Cluster expansion of a lattice gas on the rectangular lattice: how to share the energy among clusters

The infinite rectangular lattice consists of the integer points (x, y), with metric R² = x² + 2y². Each site has an occupation n = 0 or 1, and H = Σ V nᵢnⱼ + Σ W nᵢnⱼnₖ − Σ μ nᵢ, counting each pair once, with couplings labelled by symmetry class. W₁ acts on every image of the right triangle (0,0), (1,0), (0,1) (4 per site). W₂ acts on every image of the straight row (0,0), (1,0), (2,0) (1 per site).

class | R² | example | pairs per site
1 | 1 | (0,0) to (1,0) | 1
2 | 2 | (0,0) to (0,1) | 1
4 | 4 | (0,0) to (2,0) | 1

Bound the ground-state energy per site, E₀, for (V₁, V₂, V₄, W₁, W₂, μ) = (3, 2, 1, 1, −1, 15), (6, 3, 1, 1, 1, 25) and (3, 1, −1, 1, −1, 11).

With spatial averages θ = ⟨n⟩, P = ⟨nᵢnⱼ⟩ and T = ⟨nᵢnⱼnₖ⟩, the energy per site is E = V₁P₁ + V₂P₂ + V₄P₄ + 4W₁T₁ + W₂T₂ − μθ. If a cluster's energy ε averages to E over its symmetry images, then E₀ ≥ min ε. Equal shares divide each coefficient by the number of such terms in the cluster. Optimized shares, from a linear program, move weight between terms that are congruent under the lattice's symmetries. Consistent marginals also allow differences of congruent products that are not in H, which average to zero too. Every bound is checked exactly on all states. The clusters need not be nested, and a site's letter also stands for its value.

sites | cluster | terms in θ, P₁, P₂, P₄, T₁, T₂ | states up to symmetry
5 | a (0,−1), b (−1,0), c (0,0), d (1,0), e (0,1) | 5, 2, 2, 1, 4, 1 | 18
6 | a (0,0), b (1,0), c (2,0), d (0,1), e (1,1), f (2,1) | 6, 4, 3, 2, 8, 2 | 24
8 | a (−1,0), b (0,0), c (1,0), d (2,0), e (−1,1), f (0,1), g (1,1), k (2,1) | 8, 6, 4, 4, 12, 4 | 76
10 | a (−1,0), b (0,0), c (1,0), d (2,0), e (3,0), f (−1,1), g (0,1), k (1,1), l (2,1), m (3,1) | 10, 8, 5, 6, 16, 6 | 288
12 | a (−1,0), b (0,0), c (1,0), d (2,0), e (−1,1), f (0,1), g (1,1), k (2,1), l (−1,2), m (0,2), o (1,2), p (2,2) | 12, 9, 8, 6, 24, 6 | 1120

The 6-site cluster can be checked by hand. The table below lists its states up to symmetry, with their sums of the terms in θ, P₁, P₂, P₄, T₁, T₂, and their energies.
For (3, 2, 1, 1, −1, 15), equal shares for (θ, P₁, P₂, P₄, T₁, T₂) are (−5/2, 3/4, 2/3, 1/2, 1/2, −1/2), which gives ε₁ ≥ −49/6. Adding (1/3)(ad + cf) − (2/3)be, which averages to 0, gives ε₁′ ≥ −15/2.
For (6, 3, 1, 1, 1, 25), equal shares are (−25/6, 3/2, 1, 1/2, 1/2, 1/2), which gives ε₂ ≥ −41/3. Adding (1/2)(ad + cf) − be, which averages to 0, gives ε₂′ ≥ −38/3.
For (3, 1, −1, 1, −1, 11), equal shares are (−11/6, 3/4, 1/3, −1/2, 1/2, −1/2), which gives ε₃ ≥ −23/3. Adding (1/12)(a + c + d + f) − (1/6)(b + e) + (5/12)(ad + cf) − (5/6)be, which averages to 0, gives ε₃′ ≥ −13/2.

abcdef | sums of its terms | 12ε₁ | 4ε₁′ | 6ε₂ | 6ε₂′ | 12ε₃ | 4ε₃′
000000 | 0, 0, 0, 0, 0, 0 | 0 | 0 | 0 | 0 | 0 | 0
000001 | 1, 0, 0, 0, 0, 0 | −30 | −10 | −25 | −25 | −22 | −7
000010 | 1, 0, 0, 0, 0, 0 | −30 | −10 | −25 | −25 | −22 | −8
000011 | 2, 1, 0, 0, 0, 0 | −51 | −17 | −41 | −41 | −35 | −12
000101 | 2, 0, 0, 1, 0, 0 | −54 | −18 | −47 | −47 | −50 | −16
000111 | 3, 2, 0, 1, 0, 1 | −72 | −24 | −51 | −51 | −60 | −20
001001 | 2, 0, 1, 0, 0, 0 | −52 | −16 | −44 | −41 | −40 | −11
001010 | 2, 0, 0, 0, 0, 0 | −60 | −20 | −50 | −50 | −44 | −15
001011 | 3, 1, 1, 0, 1, 0 | −67 | −21 | −57 | −54 | −47 | −14
001100 | 2, 0, 0, 0, 0, 0 | −60 | −20 | −50 | −50 | −44 | −14
001101 | 3, 0, 1, 1, 0, 0 | −76 | −24 | −66 | −63 | −68 | −20
001110 | 3, 1, 0, 0, 0, 0 | −81 | −27 | −66 | −66 | −57 | −19
001111 | 4, 2, 1, 1, 1, 1 | −88 | −28 | −67 | −64 | −72 | −22
010010 | 2, 0, 1, 0, 0, 0 | −52 | −20 | −44 | −50 | −40 | −18
010011 | 3, 1, 1, 0, 1, 0 | −67 | −25 | −57 | −63 | −47 | −20
010101 | 3, 0, 0, 1, 0, 0 | −84 | −28 | −72 | −72 | −72 | −24
010111 | 4, 2, 1, 1, 2, 1 | −82 | −30 | −64 | −70 | −66 | −26
011011 | 4, 2, 2, 0, 4, 0 | −62 | −22 | −58 | −61 | −38 | −15
011101 | 4, 1, 1, 1, 1, 0 | −91 | −29 | −79 | −76 | −75 | −23
011110 | 4, 2, 1, 0, 2, 0 | −82 | −30 | −70 | −76 | −54 | −22
011111 | 5, 3, 2, 1, 5, 1 | −77 | −27 | −65 | −68 | −57 | −21
101101 | 4, 0, 2, 2, 0, 0 | −92 | −28 | −82 | −76 | −92 | −26
101111 | 5, 2, 2, 2, 2, 1 | −98 | −30 | −80 | −74 | −90 | −26
111111 | 6, 4, 3, 2, 8, 2 | −72 | −24 | −60 | −60 | −60 | −20

For (3, 2, 1, 1, −1, 15), take vacancies only where x + 2y ≡ 0 mod 4 (4-site cell). Its moments (θ, P₁, P₂, P₄, T₁, T₂) are (3/4, 1/2, 1/2, 1/2, 1/4, 1/4), so E₀ ≤ −15/2. The table gives a lowest state of each cluster under equal shares, and its lower bounds. Gaps, in brackets, are relative to the ordering energy (a uniformly random configuration’s energy minus this one’s), −45/8 + 15/2 = 15/8. Consistent marginals gain nothing over optimized shares on these clusters.

sites | lowest state | equal | optimized
5 | 11011 | −11 (187%) | −8 (27%)
6 | 101111 | −49/6 (36%) | −15/2
8 | 10011111 | −97/12 (31%) | −15/2
10 | 1010111111 | −239/30 (25%) | −15/2
12 | 111110011111 | −53/6 (71%) | −15/2

So E₀ = −15/2. On 5 sites equal shares pick 11011, which, averaged over the cluster's symmetries, gives ⟨c⟩ = 0 but ⟨a⟩ = 1, although these are congruent.

For (6, 3, 1, 1, 1, 25), take vacancies only where x − y ≡ 0 mod 3 (3-site cell). Its moments are (2/3, 1/3, 1/3, 1/3, 1/6, 0), so E₀ ≤ −38/3. Gaps, in brackets, are relative to the ordering energy, −75/8 + 38/3 = 79/24. Consistent marginals gain nothing over optimized shares on these clusters.

sites | lowest state | equal | optimized
5 | 11011 | −19 (192%) | −64/5 (4.1%)
6 | 101101 | −41/3 (30%) | −38/3
8 | 10111101 | −169/12 (43%) | −38/3
10 | 1010111011 | −69/5 (34%) | −38/3
12 | 101111011011 | −169/12 (43%) | −38/3

So E₀ = −38/3.

For (3, 1, −1, 1, −1, 11), take vacancies only where 2x + y ≡ 0 mod 4 (4-site cell). Its moments are (3/4, 1/2, 1/2, 3/4, 1/4, 1/2), so E₀ ≤ −13/2. Gaps, in brackets, are relative to the ordering energy, −35/8 + 13/2 = 17/8. Consistent marginals gain nothing over optimized shares on these clusters.

sites | lowest state | equal | optimized
5 | 11011 | −49/5 (155%) | −7 (24%)
6 | 101101 | −23/3 (55%) | −13/2
8 | 10011111 | −79/12 (3.9%) | −13/2
10 | 1010111111 | −211/30 (25%) | −13/2
12 | 111110011111 | −22/3 (39%) | −13/2

So E₀ = −13/2.

The linear programs for the two largest clusters took 0.1 s on 10 sites and 0.6 s on 12 sites.